Two-sided bounds for a Dirac particle in the cut-off Coulomb potential

In the continuum in three dimensions (ħ = c = 1, unit mass), the radial Dirac equations are G′ + κG/r = (1 + E − V)F and F′ − κF/r = (1 − E + V)G, with V = −2/(r + 0.2). Bound the lowest level above −1 for κ = −1 (1s1/2), κ = −2 (2p3/2) and κ = 1 (2p1/2). Errors are relative to the binding energy 1 − E.

Bounds are rounded outwards (lower ones down, upper ones up). Errors come from the printed numbers.

Eliminating F shows that Q = ∫[(G′ + κG/r)²/(1 + E − V) + (1 − E + V)G²] dr vanishes on an eigenfunction. Its denominator is positive for E > −1, as V ≤ 0. Completing the square with any guess y(r) for −F/G gives Q ≥ ∫(1 + y²)(L − E)G² dr, where L = V + (1 − y² + y′ − 2κy/r)/(1 + y²). So E ≥ inf L. Since Q falls as E rises, any G with Q < 0 at a trial energy under 1 puts a level below it (Talman's minimax). Averages are taken in G². From a simple start, and with coefficients from convex optimization, each step adds the term that does best and can be rounded and proved in interval arithmetic, with near ties going to the shorter formula. A few of the others, picked by rank, are compared with it, using unrounded and uncertified optima. The tables give L at a few radii, the lower bound's error, and the time to round and prove it. Errors are measured from the middle of a validated node count's interval.

Take κ = −1 (1s1/2).
1. With y = 0.7, L = V + (0.51 + 1.4/r)/1.49 ≥ −0.65, tightest at r ≈ 0.44.
2. Adding 1/(0.5 + r) removes 96% of the error. That gain would be 95% as large with e^(−2r) and 67% with r/(0.01 + r²). With y = 1.05 − 0.497/(0.5 + r), y′ + 2y/r = 2.1/r − 1.988(1 + r)/(r(1 + 2r)²) and L ≥ −0.259, tightest at r ≈ 0.15 and 0.76.
3. Adding r/(1 + r²) removes 73% of the error. That gain would be 88% as large with r e^(−r) and 17% with e^(−20r). With y = 1.19 − 0.5759/(0.5 + r) − 0.147r/(1 + r²), y′ + 2y/r = 2.38/r − 2.3036(1 + r)/(r(1 + 2r)²) − 0.147(3 + r²)/(1 + r²)² and L ≥ −0.2472, tightest at r ≈ 0.66 and 2.0.
4. Adding r e^(−10r) removes 57% of the error. That gain would be 90% as large with r/√(0.25 + r²) and 38% with e^(−2r). With y = 1.177 − 0.574/(0.5 + r) − 0.1272r/(1 + r²) + 0.26r e^(−10r), y′ + 2y/r = 2.354/r − 2.296(1 + r)/(r(1 + 2r)²) − 0.1272(3 + r²)/(1 + r²)² + (0.78 − 2.6r)e^(−10r) and L ≥ −0.2447, tightest at r ≈ 0.21, 0.64 and 1.6.
A node count gives −0.24281 < E < −0.24280.
step | L(0.1) | L(0.4) | L(0.81) | L(1.5) | L(3) | error | time
1 | 3.07 | −0.64 | −0.48 | −0.21 | 0.03 | 33% | 20 ms
2 | −0.219 | −0.244 | −0.259 | −0.232 | −0.175 | 1.3% | 0.1 s
3 | −0.2425 | −0.2384 | −0.2463 | −0.2461 | −0.2430 | 0.35% | 0.4 s
4 | −0.2021 | −0.2434 | −0.2442 | −0.2446 | −0.2371 | 0.15% | 0.4 s
G = r e^(−1.8r) has ⟨V⟩ ≈ −2.387949 and ⟨1.8²/(0.7642 − V)⟩ ≈ 1.152030, whose sum is below −1.2358, so E ≤ −0.2358 (0.56%). The Schrödinger equation gives about −0.064, rest mass included, which these bounds exclude even without the node count.

Take κ = −2 (2p3/2).
1. With y = 0.5, L = V + (0.75 + 2/r)/1.25 ≥ 0.488, tightest at r ≈ 1.7.
2. Adding r/(0.5 + r) removes 99% of the error. That gain would be 88% as large with r/(0.25 + r²). With y = 0.112 + 0.44133r/(0.5 + r), y′ + 4y/r = 0.448/r + 0.88266(5 + 8r)/(1 + 2r)² and L ≥ 0.52895, tightest at r ≈ 0.99 and 2.8.
3. Adding e^(−5r) removes 78% of the error. That gain would be 88% as large with r/√(0.04 + r²). With y = 0.108 + 0.44548r/(0.5 + r) − 0.056e^(−5r), y′ + 4y/r = 0.432/r + 0.89096(5 + 8r)/(1 + 2r)² + 0.056(5 − 4/r)e^(−5r) and L ≥ 0.52936, tightest at r ≈ 1.2 and 3.4.
A node count gives 0.529473 < E < 0.529474.
step | L(0.5) | L(1.2) | L(2.1) | L(3.4) | L(6) | error | time
1 | 0.943 | 0.505 | 0.492 | 0.515 | 0.544 | 8.8% | 20 ms
2 | 0.53840 | 0.52902 | 0.52901 | 0.52898 | 0.52933 | 0.11% | 0.1 s
3 | 0.53097 | 0.52937 | 0.52944 | 0.52937 | 0.52954 | 0.024% | 0.2 s
G = r² e^(−1.1r) has ⟨V⟩ ≈ −0.965369 and ⟨1.1²/(1.5324 − V)⟩ ≈ 0.497679, whose sum is below −0.4676, so E ≤ 0.5324 (0.62%). G = r^1.72 e^(−0.977r) has ⟨V⟩ ≈ −0.9881473 and ⟨(0.28/r + 0.977)²/(1.52991 − V)⟩ ≈ 0.5180531, whose sum is below −0.47009, so E ≤ 0.52991 (0.093%).

Take κ = 1 (2p1/2).
1. With y = −0.27/r − 0.09, y′ − 2y/r = 0.81/r² + 0.18/r and L ≥ −0.049, tightest at r ≈ 0.81.
2. Adding r/(1 + r) removes 98% of the error. That gain would be 96% as large with e^(−r). With y = −0.265/r − 0.765 + 1.387r/(1 + r), y′ − 2y/r = 0.795/r² + 1.53/r − 1.387(1 + 2r)/(1 + r)² and L ≥ 0.2797, tightest at r ≈ 0.43 and 1.6.
3. Adding r/(4 + r²) removes 66% of the error. That gain would be 72% as large with r e^(−0.5r). With y = −0.2658/r − 0.772 + 1.48r/(1 + r) − 0.1885r/(4 + r²), y′ − 2y/r = 0.7974/r² + 1.544/r − 1.48(1 + 2r)/(1 + r)² + 0.1885(4 + 3r²)/(4 + r²)² and L ≥ 0.284, tightest at r ≈ 0.44 and 1.4.
A node count gives 0.28625 < E < 0.28626.
step | L(0.2) | L(0.55) | L(1.2) | L(2.2) | L(4) | error | time
1 | 1.532 | 0.075 | 0.039 | 0.318 | 0.569 | 47% | 60 ms
2 | 0.3243 | 0.2821 | 0.2817 | 0.2851 | 0.3177 | 0.92% | 0.2 s
3 | 0.3184 | 0.2851 | 0.2844 | 0.2846 | 0.2845 | 0.32% | 0.4 s
G = r² e^(−1.8r) has ⟨V⟩ ≈ −1.47116 and ⟨(3/r − 1.8)²/(1.312 − V)⟩ ≈ 0.78299, whose sum is below −0.688, so E ≤ 0.312 (3.6%). G = r^1.47 e^(−1.37r) has ⟨V⟩ ≈ −1.491741 and ⟨(2.47/r − 1.37)²/(1.2909 − V)⟩ ≈ 0.782550, whose sum is below −0.7091, so E ≤ 0.2909 (0.65%).

Without the node counts, the best bounds above put E(−2) − E(−1) between 0.7651 and 0.7747, and E(1) − E(−2) between −0.2460 and −0.2384, which fixes the sign of this spin–orbit splitting.